Two electrons in BeH₃⁵⁺, with neighbouring nuclei 0.4 bohr apart

Nuclei of charges 4, 1, 1 and 1 are fixed with the last three 0.4 bohr from the first, in a plane at 120°. In atomic units and in the continuum, an electron has h = −∇²/2 − Σ Zₖ/rₖ. Bound the lowest level E of H = h₁ + h₂ + 1/r₁₂.

Final and intermediate bounds are rounded outwards (lower ones down, upper ones up). Gaps come from the printed bounds.

1. The united atom. Sharing the kinetic energy and the repulsion as 4/7, 1/7, 1/7, 1/7 makes H an average of ions of charge 7. Their bare ground state has ⟨r₁₂⟩ = 5/16, so Bazley's projection gives E ≥ −49 + min(16/5, 147/8) = −45.8.

2. The two lowest levels e₁ and e₂ of h. With K = (κ² − ∇²)/2, each 1/rₖ is K/κ on e^(−κrₖ) and at most K/(2κ) on its K-orthogonal complement (Coulomb Sturmians). In K's inner product their normalized overlap is S = (1 + κd)e^(−κd) at distance d. So h's nth level is at least −κ²/2 if Σ Zₖ + λₙ ≤ 2κ, where λₙ is the nth largest eigenvalue of SₖₗZₗ.
At κ = 5.73, S is at most 0.3328 (d = 0.4) and 0.0939 (d = 0.4√3), and λ₁ is at most the largest row sum with the weights 1, 0.41, 0.41, 0.41:
nucleus 1: 4 + 1.23·0.3328 ≤ 4.410
nuclei 2, 3 and 4: 1 + (4·0.3328 + 0.82·0.0939)/0.41 ≤ 4.435
As 7 + 4.435 ≤ 2·5.73, e₁ ≥ −5.73²/2 ≥ −16.42.
At κ = 4.22, S, rounded up by less than 0.001, is 0.497 and 0.211, and by interlacing λ₂ is at most the largest absolute row sum after removing nucleus 1:
nuclei 2, 3 and 4: 1 + 2·0.211 = 1.422
As 7 + 1.422 ≤ 2·4.22, e₂ ≥ −8.91. Without repulsion, E ≥ −2·16.42 = −32.84.

3. Projecting on the unknown orbital. With Δ = e₂ − e₁, the dipole sum rule limits each coordinate's variance in h's ground state to 1/(2Δ), so ⟨r₁₂⟩ ≤ √(3/Δ) for two electrons in it. Bazley's bound 2e₁ + min(√(Δ/3), Δ) rises with both levels, so their lower bounds may stand in.
E ≥ −2·16.42 + min(√(7.51/3), 7.51) ≥ −31.26.

4. A trial state. Put both electrons in e^(−s) at nucleus 1, with s = 4.2r. Its kinetic energy is (1/2)·4.2², its self-repulsion is (5/8)·4.2, and its potential is 4.2·v(s), with v = 1/s − (1/s + 1)e^(−2s).
Charge 4 at the centre: v = 1.
Charge 3 at distance 0.4: s = 1.68 and v ≥ 0.53982.
So E ≤ 4.2² − 8.4·(4 + 3·0.53982) + (5/8)·4.2 ≤ −26.93.

Result: −31.26 ≤ E ≤ −26.93. Relative to the trial state's total binding, 26.93, the gaps are 70.1% (united atom), 21.9% (no repulsion) and 16.1% (sum rule). A Gaussian basis gives e₁ ≈ −14.90 and e₂ ≈ −6.02 (uncertified), with which step 3 would give −28.08. Every triplet lies above −16.42 − 8.91 = −25.33, so at least 1.6 above E.

Second case. Nuclei of charges 4, 1, 1 and 1 are fixed with the last three 0.6 bohr from the first, in a plane at 120°.

1. The united atom. As in the last case.

2. The two lowest levels e₁ and e₂ of h.
At κ = 5.57, S is at most 0.1536 (d = 0.6) and 0.0208 (d = 0.6√3), and λ₁ is at most the largest row sum with the weights 1, 0.2, 0.2, 0.2:
nucleus 1: 4 + 0.6·0.1536 ≤ 4.093
nuclei 2, 3 and 4: 1 + (4·0.1536 + 0.4·0.0208)/0.2 ≤ 4.114
As 7 + 4.114 ≤ 2·5.57, e₁ ≥ −5.57²/2 ≥ −15.52.
At κ = 4.08, S, rounded up by less than 0.001, is 0.299 and 0.076, and by interlacing λ₂ is at most the largest absolute row sum after removing nucleus 1:
nuclei 2, 3 and 4: 1 + 2·0.076 = 1.152
As 7 + 1.152 ≤ 2·4.08, e₂ ≥ −8.33. Without repulsion, E ≥ −2·15.52 = −31.04.

3. Projecting on the unknown orbital.
E ≥ −2·15.52 + min(√(7.19/3), 7.19) ≥ −29.50.

4. A trial state. Put both electrons in e^(−s) at nucleus 1, with s = 3.9r. Its kinetic energy is (1/2)·3.9², its self-repulsion is (5/8)·3.9, and its potential is 3.9·v(s), with v = 1/s − (1/s + 1)e^(−2s).
Charge 4 at the centre: v = 1.
Charge 3 at distance 0.6: s = 2.34 and v ≥ 0.41410.
So E ≤ 3.9² − 7.8·(4 + 3·0.41410) + (5/8)·3.9 ≤ −23.24.

Result: −29.50 ≤ E ≤ −23.24. Relative to the trial state's total binding, 23.24, the gaps are 97.1% (united atom), 33.6% (no repulsion) and 26.9% (sum rule). A Gaussian basis gives e₁ ≈ −12.91 and e₂ ≈ −5.64 (uncertified), with which step 3 would give −24.26.

Third case. Nuclei of charges 4, 1, 1 and 1 are fixed with the last three 0.8 bohr from the first, in a plane at 120°.

1. The united atom. As in the last case.

2. The two lowest levels e₁ and e₂ of h.
At κ = 5.51, S is at most 0.0659 (d = 0.8) and 0.0042 (d = 0.8√3), and λ₁ is at most the largest row sum with the weights 1, 0.088, 0.088, 0.088:
nucleus 1: 4 + 0.264·0.0659 ≤ 4.018
nuclei 2, 3 and 4: 1 + (4·0.0659 + 0.176·0.0042)/0.088 ≤ 4.004
As 7 + 4.018 ≤ 2·5.51, e₁ ≥ −5.51²/2 ≥ −15.19.
At κ = 4.03, S, rounded up by less than 0.001, is 0.169 and 0.025, and by interlacing λ₂ is at most the largest absolute row sum after removing nucleus 1:
nuclei 2, 3 and 4: 1 + 2·0.025 = 1.05
As 7 + 1.05 ≤ 2·4.03, e₂ ≥ −8.13. Without repulsion, E ≥ −2·15.19 = −30.38.

3. Projecting on the unknown orbital.
E ≥ −2·15.19 + min(√(7.06/3), 7.06) ≥ −28.85.

4. A trial state. Put both electrons in e^(−s) at nucleus 1, with s = 3.7r. Its kinetic energy is (1/2)·3.7², its self-repulsion is (5/8)·3.7, and its potential is 3.7·v(s), with v = 1/s − (1/s + 1)e^(−2s).
Charge 4 at the centre: v = 1.
Charge 3 at distance 0.8: s = 2.96 and v ≥ 0.33424.
So E ≤ 3.7² − 7.4·(4 + 3·0.33424) + (5/8)·3.7 ≤ −21.01.

Result: −28.85 ≤ E ≤ −21.01. Relative to the trial state's total binding, 21.01, the gaps are 118% (united atom), 44.6% (no repulsion) and 37.3% (sum rule). A Gaussian basis gives e₁ ≈ −11.74 and e₂ ≈ −5.23 (uncertified), with which step 3 would give −22.01.